A lower bound worked in full for singlet H₂PP, (4e, 4o)

The model geometry, chosen for the singlet, is planar C2v, with these bond lengths in Å: P1–P2 1.94; P2–H1, P2–H2 1.42. Angle: H1–P2–H2 102°. H is the Coulomb Hamiltonian of 4 electrons in the 4 natural orbitals of a ¹A₁ CASSCF/cc-pVDZ solution, with 14 inner orbitals (8 a₁, 2 b₁, 4 b₂) kept full.

Orbitals (C2v labels; main atomic weights):
1 (a₁): σ(P1–P2); P1 3p 45%, P2 3p 29%
2 (b₁): π(P1–P2); P2 3p 65%, P1 3p 34%
3 (b₁): π*(P1–P2); P1 3p 63%, P2 3p 34%
4 (a₁): σ*(P1–P2); P1 3p 43%, P2 3s 25%

With E_pq = Σ_σ a†_pσ a_qσ, and leaving out the constant energy of the nuclei and inner orbitals, H = Σ h_pq E_pq + ½ Σ (pq|rs)(E_pq E_rs − δ_qr E_ps). The integrals below, rounded to whole millihartrees (mEh), define this finite model, whose lower bounds say nothing about the continuum. Those not related to them by permutation symmetry are zero.
h₁₁ = −1749, h₂₂ = −1421, h₃₃ = −1196, h₄₄ = −1122, h₁₄ = −30, h₂₃ = 35
(11|11) = 476, (22|22) = 357, (33|33) = 361, (44|44) = 415, (11|22) = 369, (11|33) = 355, (11|44) = 423, (22|33) = 342, (22|44) = 360, (33|44) = 359
(12|12) = 40, (13|13) = 14, (14|14) = 84, (23|23) = 94, (24|24) = 33, (34|34) = 38
(11|14) = 1, (11|23) = −4, (12|13) = −8, (12|24) = 19, (12|34) = −34, (13|24) = −18, (13|34) = 8, (14|22) = 25, (14|23) = −72, (14|33) = −7, (14|44) = −4, (22|23) = −26, (23|33) = 11, (23|44) = −9, (24|34) = −17

Enclose its lowest singlet energy E by a trial state and a certificate short enough to check.

Energy bounds are rounded outwards (lower ones down, upper ones up), and floors on eigenvalues and the certificate's constant are rounded down. Gaps come from the printed energies.

The determinant Φ with occupations |2200⟩ has E₀ = 2h₁₁ + 2h₂₂ + (11|11) + (22|22) + 4(11|22) − 2(12|12) = −4111. These orthogonal functions have its spin:
E₃₂²Φ/2, with coupling to Φ (23|23) = 94, lies −2h₂₂ + 2h₃₃ − (22|22) + (33|33) − 4(11|22) + 4(11|33) + 2(12|12) − 2(13|13) = 450 above it
E₃₂E₄₁Φ, with squared norm 4 and coupling to Φ −2(13|24) + 4(14|23) = −252
E₄₁²Φ/2, with coupling to Φ (14|14) = 84
E₄₂²Φ/2, with coupling to Φ (24|24) = 33
E₃₁²E₄₂²Φ/4, with coupling to Φ 0
On Φ and these, H − E₀ has the lower triangle [0; 94, 450; −252, −220, 3786; 84, 0, −220, 1171; 33, 38, 104, 40, 784; 0, 84, −252, 94, 14, 1611]. The coefficients 1, −0.17, 0.05, −0.06, −0.04, 0.02 give E ≤ −4111 − 37.266/1.0445 ≤ −4146.67. Full CI, which is numerically exact, gives E ≤ −4149.657, so the correlation energy E₀ − E is 38.657 mEh.

On 4 electrons, H is a sum over pairs of K = (h + h′)/3 + v, where h and h′ act on the pair's two electrons and v is their repulsion. A singlet has on average 3 singlet and 3 triplet pairs. Each costs at least K's lowest eigenvalue for its spin (the D condition). The normalized pair 11 has 2×(−1749)/3 + 476 = −690.0, and 12 has (−1749 − 1421)/3 + 369 ± 40. Here are K's blocks, as rounded lower triangles, each with a floor on its eigenvalues that was proved by exact elimination.
Singlet 11, 14, 22, 23, 33, 44: [−690.0; −12.7, −450.0; 40.0, 26.9, −590.3; −11.3, −52.0, −20.3, −436.3; 14.0, 11.3, 94.0, 32.1, −436.3; 84.0, −19.8, 33.0, −24.0, 38.0, −333.0] ≥ −719.4
Singlet 12, 13, 24, 34: [−647.7; −0.3, −612.7; 34.0, −106.0, −454.7; −90.0, −9.0, −14.3, −375.7] ≥ −683.7
Triplet 12, 13, 24, 34: [−727.7; 15.7, −640.7; 4.0, 38.0, −520.7; 54.0, 25.0, 19.7, −451.7] ≥ −739.2
Triplet 14, 23: [−618.0; −16.0, −624.3] ≥ −637.5
So E ≥ −3×719.4 − 3×739.2 = −4375.8, a gap of 585% of the correlation energy.

Holes give the Q condition. The full shell has the Fock elements F₁₁ = −1749 + 476 + 2×369 − 40 + 2×355 − 14 + 2×423 − 84 = 883, F₂₂ = −1421 + 357 + 2×369 − 40 + 2×342 − 94 + 2×360 − 33 = 911, F₃₃ = −1196 + 361 + 2×355 − 14 + 2×342 − 94 + 2×359 − 38 = 1131, F₄₄ = −1122 + 415 + 2×423 − 84 + 2×360 − 33 + 2×359 − 38 = 1422, F₁₄ = −24 and F₂₃ = 19, and the energy tr(h + F) = −1141. Its 4 holes have −F for h and the same repulsion, and form 3 singlet and 3 triplet pairs.
Singlet 11, 14, 22, 23, 33, 44: [−112.7; 12.7, −261.3; 40.0, 26.9, −250.3; −11.3, −52.0, −45.7, −244.7; 14.0, 11.3, 94.0, 6.6, −393.0; 84.0, 5.7, 33.0, −24.0, 38.0, −533.0] ≥ −558.3
Singlet 12, 13, 24, 34: [−189.0; −18.3, −302.3; 52.0, −106.0, −384.7; −90.0, 9.0, −32.3, −454.0] ≥ −487.3
Triplet 12, 13, 24, 34: [−269.0; −2.3, −330.3; −14.0, 38.0, −450.7; 54.0, 7.0, 1.7, −530.0] ≥ −541.1
Triplet 14, 23: [−429.3; −16.0, −432.7] ≥ −447.1
So E ≥ −1141 − 3×558.3 − 3×541.1 = −4439.2, a gap of 749%.

Subtracting squares first does better. Let γ_pq = ⟨E_pq⟩ and Γ_pq,rs = Σ_στ ⟨a†_pσ a†_qτ a_sτ a_rσ⟩ = Γ_qp,sr = Γ_rs,pq in a real state, so that ⟨H⟩ = Σ h_pq γ_pq + ½ Σ (pr|qs) Γ_pq,rs. ‖B‖² is ⟨B†B⟩ summed over any spin components, P†_pq = a†_p↑a†_q↓ + a†_q↑a†_p↓ (one term if p = q), and T†_pq creates a normalized triplet pair.
s₁ = ‖T†₁₄‖² = 3 − 1.5γ₁₁ − 1.5γ₄₄ + 0.5Γ₁₄,₁₄ − 0.5Γ₁₄,₄₁
s₂ = ‖P†₁₁ + 0.35P†₂₂ + 0.11P†₄₄ + 0.08P†₃₃‖² = 1.141 − γ₁₁ − 0.1225γ₂₂ − 0.0064γ₃₃ − 0.0121γ₄₄ + 0.5Γ₁₁,₁₁ + 0.06125Γ₂₂,₂₂ + 0.0032Γ₃₃,₃₃ + 0.00605Γ₄₄,₄₄ + 0.35Γ₁₁,₂₂ + 0.08Γ₁₁,₃₃ + 0.11Γ₁₁,₄₄ + 0.028Γ₂₂,₃₃ + 0.0385Γ₂₂,₄₄ + 0.0088Γ₃₃,₄₄
s₃ = ‖P†₁₂ + 0.33P†₂₄ − 0.18P†₁₃ − 0.12P†₃₄‖² = 2.3114 − 1.0324γ₁₁ − 1.1089γ₂₂ − 0.0468γ₃₃ − 0.1233γ₄₄ − 0.7032γ₁₄ + 0.4392γ₂₃ + Γ₁₂,₁₂ + Γ₁₂,₂₁ + 0.0324Γ₁₃,₁₃ + 0.0324Γ₁₃,₃₁ + 0.1089Γ₂₄,₂₄ + 0.1089Γ₂₄,₄₂ + 0.0144Γ₃₄,₃₄ + 0.0144Γ₃₄,₄₃ − 0.36Γ₁₂,₁₃ + 0.66Γ₁₂,₂₄ − 0.36Γ₁₂,₃₁ − 0.24Γ₁₂,₃₄ + 0.66Γ₁₂,₄₂ − 0.24Γ₁₂,₄₃ − 0.1188Γ₁₃,₂₄ + 0.0432Γ₁₃,₃₄ − 0.1188Γ₁₃,₄₂ + 0.0432Γ₁₃,₄₃ − 0.0792Γ₂₄,₃₄ − 0.0792Γ₂₄,₄₃
s₄ = ‖E₁₄ − 0.57E₂₃ − 0.22E₃₂ + 0.14E₄₁‖² = 0.0196γ₁₁ + 0.0484γ₂₂ + 0.3249γ₃₃ + γ₄₄ + 1.0196Γ₁₄,₄₁ + 0.3733Γ₂₃,₃₂ + 0.28Γ₁₁,₄₄ − 0.5996Γ₁₂,₄₃ − 1.2016Γ₁₃,₄₂ + 0.2508Γ₂₂,₃₃
s₅ = ‖P†₂₂ − 0.41P†₂₃ + 0.33P†₁₄ + 0.17P†₃₃‖² = 1.5829 − 0.1089γ₁₁ − 1.1681γ₂₂ − 0.197γ₃₃ − 0.1089γ₄₄ + 0.9594γ₂₃ + 0.1089Γ₁₄,₁₄ + 0.1089Γ₁₄,₄₁ + 0.5Γ₂₂,₂₂ + 0.1681Γ₂₃,₂₃ + 0.1681Γ₂₃,₃₂ + 0.01445Γ₃₃,₃₃ + 0.66Γ₁₄,₂₂ − 0.2706Γ₁₄,₂₃ − 0.2706Γ₁₄,₃₂ + 0.1122Γ₁₄,₃₃ − 0.82Γ₂₂,₂₃ + 0.17Γ₂₂,₃₃ − 0.1394Γ₂₃,₃₃
s₆ = ‖E₂₄ − 0.37E₁₃ − 0.31E₃₄ + 0.05E₄₂‖² = 0.0025γ₂₂ + 0.1369γ₃₃ + 1.0961γ₄₄ + 0.1369Γ₁₃,₃₁ + 1.0025Γ₂₄,₄₂ + 0.0961Γ₃₄,₄₃ − 0.037Γ₁₂,₃₄ − 0.74Γ₁₄,₃₂ + 0.2294Γ₁₄,₃₃ + 0.1Γ₂₂,₄₄ − 0.031Γ₂₃,₄₄ − 0.62Γ₂₄,₄₃
s₇ = ‖P†₂₂ − 0.36P†₁₁ + 0.19P†₃₃ + 0.01P†₄₄‖² = 1.1658 − 0.1296γ₁₁ − γ₂₂ − 0.0361γ₃₃ − 0.0001γ₄₄ + 0.0648Γ₁₁,₁₁ + 0.5Γ₂₂,₂₂ + 0.01805Γ₃₃,₃₃ + 0.00005Γ₄₄,₄₄ − 0.36Γ₁₁,₂₂ − 0.0684Γ₁₁,₃₃ − 0.0036Γ₁₁,₄₄ + 0.19Γ₂₂,₃₃ + 0.01Γ₂₂,₄₄ + 0.0019Γ₃₃,₄₄
s₈ = ‖P†₁₃ + 0.14P†₁₂ + 0.11P†₂₄ − 0.01P†₃₄‖² = 2.0636 − 1.0196γ₁₁ − 0.0317γ₂₂ − 1.0001γ₃₃ − 0.0122γ₄₄ − 0.0108γ₁₄ − 0.2778γ₂₃ + 0.0196Γ₁₂,₁₂ + 0.0196Γ₁₂,₂₁ + Γ₁₃,₁₃ + Γ₁₃,₃₁ + 0.0121Γ₂₄,₂₄ + 0.0121Γ₂₄,₄₂ + 0.0001Γ₃₄,₃₄ + 0.0001Γ₃₄,₄₃ + 0.28Γ₁₂,₁₃ + 0.0308Γ₁₂,₂₄ + 0.28Γ₁₂,₃₁ − 0.0028Γ₁₂,₃₄ + 0.0308Γ₁₂,₄₂ − 0.0028Γ₁₂,₄₃ + 0.22Γ₁₃,₂₄ − 0.02Γ₁₃,₃₄ + 0.22Γ₁₃,₄₂ − 0.02Γ₁₃,₄₃ − 0.0022Γ₂₄,₃₄ − 0.0022Γ₂₄,₄₃
s₉ = ‖E₁₃ + 0.34E₂₄ − 0.09E₃₄ − 0.01E₄₂‖² = 0.0001γ₂₂ + γ₃₃ + 0.1237γ₄₄ + Γ₁₃,₃₁ + 0.1157Γ₂₄,₄₂ + 0.0081Γ₃₄,₄₃ − 0.02Γ₁₂,₃₄ + 0.68Γ₁₄,₃₂ − 0.18Γ₁₄,₃₃ − 0.0068Γ₂₂,₄₄ + 0.0018Γ₂₃,₄₄ − 0.0612Γ₂₄,₄₃
s₁₀ = ‖E₂₃ + 0.6E₁₄ + 0.13E₃₂ − 0.05E₄₁‖² = 0.0025γ₁₁ + 0.0169γ₂₂ + γ₃₃ + 0.36γ₄₄ + 0.3625Γ₁₄,₄₁ + 1.0169Γ₂₃,₃₂ − 0.06Γ₁₁,₄₄ + 0.056Γ₁₂,₄₃ + 1.187Γ₁₃,₄₂ + 0.26Γ₂₂,₃₃

In ⟨H⟩ − 89.8s₁ − 144.9s₂ − 64s₃ − 183.2s₄ − 66s₅ − 119s₆ − 36s₇ − 29s₈ − 8s₉ − 7s₁₀, these coefficients change:
constant: −3×89.8 − 1.141×144.9 − 2.3114×64 − 1.5829×66 − 1.1658×36 − 2.0636×29 ≥ −788.95
γ₁₁: −1749 + 1.5×89.8 + 144.9 + 1.0324×64 − 0.0196×183.2 + 0.1089×66 + 0.1296×36 + 1.0196×29 − 0.0025×7 ≈ −1365.51
γ₂₂: −1421 + 0.1225×144.9 + 1.1089×64 − 0.0484×183.2 + 1.1681×66 − 0.0025×119 + 36 + 0.0317×29 − 0.0001×8 − 0.0169×7 ≈ −1227.55
γ₃₃: −1196 + 0.0064×144.9 + 0.0468×64 − 0.3249×183.2 + 0.197×66 − 0.1369×119 + 0.0361×36 + 1.0001×29 − 8 − 7 ≈ −1239.59
γ₄₄: −1122 + 1.5×89.8 + 0.0121×144.9 + 0.1233×64 − 183.2 + 0.1089×66 − 1.0961×119 + 0.0001×36 + 0.0122×29 − 0.1237×8 − 0.36×7 ≈ −1287.26
γ₁₄: −60 + 0.7032×64 + 0.0108×29 ≈ −14.68
γ₂₃: 70 − 0.4392×64 − 0.9594×66 + 0.2778×29 ≈ −13.37
Γ₁₁,₁₁: 238 − 0.5×144.9 − 0.0648×36 ≈ 163.22
Γ₁₂,₁₂: 369 − 64 − 0.0196×29 ≈ 304.43
Γ₁₂,₂₁: 40 − 64 − 0.0196×29 ≈ −24.57
Γ₁₃,₁₃: 355 − 0.0324×64 − 29 ≈ 323.93
Γ₁₃,₃₁: 14 − 0.0324×64 − 0.1369×119 − 29 − 8 ≈ −41.36
Γ₁₄,₁₄: 423 − 0.5×89.8 − 0.1089×66 ≈ 370.91
Γ₁₄,₄₁: 84 + 0.5×89.8 − 1.0196×183.2 − 0.1089×66 − 0.3625×7 ≈ −67.62
Γ₂₂,₂₂: 178.5 − 0.06125×144.9 − 0.5×66 − 0.5×36 ≈ 118.62
Γ₂₃,₂₃: 342 − 0.1681×66 ≈ 330.91
Γ₂₃,₃₂: 94 − 0.3733×183.2 − 0.1681×66 − 1.0169×7 ≈ 7.4
Γ₂₄,₂₄: 360 − 0.1089×64 − 0.0121×29 ≈ 352.68
Γ₂₄,₄₂: 33 − 0.1089×64 − 1.0025×119 − 0.0121×29 − 0.1157×8 ≈ −94.54
Γ₃₃,₃₃: 180.5 − 0.0032×144.9 − 0.01445×66 − 0.01805×36 ≈ 178.43
Γ₃₄,₃₄: 359 − 0.0144×64 − 0.0001×29 ≈ 358.08
Γ₃₄,₄₃: 38 − 0.0144×64 − 0.0961×119 − 0.0001×29 − 0.0081×8 ≈ 25.57
Γ₄₄,₄₄: 207.5 − 0.00605×144.9 − 0.00005×36 ≈ 206.62
Γ₁₁,₂₂: 40 − 0.35×144.9 + 0.36×36 ≈ 2.25
Γ₁₁,₃₃: 14 − 0.08×144.9 + 0.0684×36 ≈ 4.87
Γ₁₁,₄₄: 84 − 0.11×144.9 − 0.28×183.2 + 0.0036×36 + 0.06×7 ≈ 17.31
Γ₁₂,₁₃: −8 + 0.36×64 − 0.28×29 = 6.92
Γ₁₂,₂₄: 38 − 0.66×64 − 0.0308×29 ≈ −5.13
Γ₁₂,₃₁: −16 + 0.36×64 − 0.28×29 = −1.08
Γ₁₂,₃₄: −36 + 0.24×64 + 0.037×119 + 0.0028×29 + 0.02×8 ≈ −16
Γ₁₂,₄₂: 50 − 0.66×64 − 0.0308×29 ≈ 6.87
Γ₁₂,₄₃: −144 + 0.24×64 + 0.5996×183.2 + 0.0028×29 − 0.056×7 ≈ −19.1
Γ₁₃,₂₄: −68 + 0.1188×64 − 0.22×29 ≈ −66.78
Γ₁₃,₃₄: 16 − 0.0432×64 + 0.02×29 ≈ 13.82
Γ₁₃,₄₂: −144 + 0.1188×64 + 1.2016×183.2 − 0.22×29 − 1.187×7 ≈ 69.05
Γ₁₃,₄₃: −14 − 0.0432×64 + 0.02×29 ≈ −16.18
Γ₁₄,₂₂: 38 − 0.66×66 = −5.56
Γ₁₄,₂₃: −68 + 0.2706×66 ≈ −50.14
Γ₁₄,₃₂: −36 + 0.2706×66 + 0.74×119 − 0.68×8 ≈ 64.48
Γ₁₄,₃₃: 16 − 0.1122×66 − 0.2294×119 + 0.18×8 ≈ −17.26
Γ₂₂,₂₃: −52 + 0.82×66 = 2.12
Γ₂₂,₃₃: 94 − 0.028×144.9 − 0.2508×183.2 − 0.17×66 − 0.19×36 − 0.26×7 ≈ 24.12
Γ₂₂,₄₄: 33 − 0.0385×144.9 − 0.1×119 − 0.01×36 + 0.0068×8 ≈ 15.22
Γ₂₃,₃₃: 22 + 0.1394×66 ≈ 31.2
Γ₂₃,₄₄: −34 + 0.031×119 − 0.0018×8 ≈ −30.33
Γ₂₄,₃₄: −18 + 0.0792×64 + 0.0022×29 ≈ −12.87
Γ₂₄,₄₃: −34 + 0.0792×64 + 0.62×119 + 0.0022×29 + 0.0612×8 ≈ 45.4
Γ₃₃,₄₄: 38 − 0.0088×144.9 − 0.0019×36 ≈ 36.66
Sharing each, unrounded, among its equal moments gives new integrals, and a new K.
Singlet 11, 14, 22, 23, 33, 44: [−583.91; −2.05, −580.96; 2.25, −3.93, −581.12; −11.31, 7.17, −1.65, −484.07; 4.87, −12.21, 24.12, 18.91, −469.52; 17.31, −9.12, 15.22, −21.44, 36.66, −444.93] ≥ −586.93
Singlet 12, 13, 24, 34: [−584.49; 0.69, −585.80; −1.58, 1.14, −580.13; −17.55, −3.63, 14.04, −458.63] ≥ −586.93
Triplet 12, 13, 24, 34: [−535.35; 1.77, −503.08; −3.55, −67.91, −391.05; 1.55, 17.45, −31.36, −509.78] ≥ −535.48
Triplet 14, 23: [−445.73; −57.31, −498.87] ≥ −535.48
So E ≥ −788.95 − 3×586.93 − 3×535.48 = −4156.18, a gap of 17%, and with the short trial state −4156.18 ≤ E ≤ −4146.67.

What each square buys, with the weights optimized afresh each time:
square | E ≥ with those up to it | E ≥ with all but it
s₁ | −4323.1 | −4229.0
s₂ | −4290.4 | −4227.7
s₃ | −4247.1 | −4243.0
s₄ | −4194.3 | −4229.9
s₅ | −4163.5 | −4183.7
s₆ | −4161.9 | −4160.9
s₇ | −4160.1 | −4161.6
s₈ | −4157.0 | −4159.2
s₉ | −4156.1 | −4156.7
s₁₀ | −4156.0 | −4156.1

A semidefinite program over all squares of aa, a†a† and a†a (DQG) certifies −4150.822 (a gap of 3.0%, in 0.05 s). Adding T1 and T2′, the sums of two squares of cubic operators whose three-electron terms cancel, gives −4149.658 (within 0.002 mEh).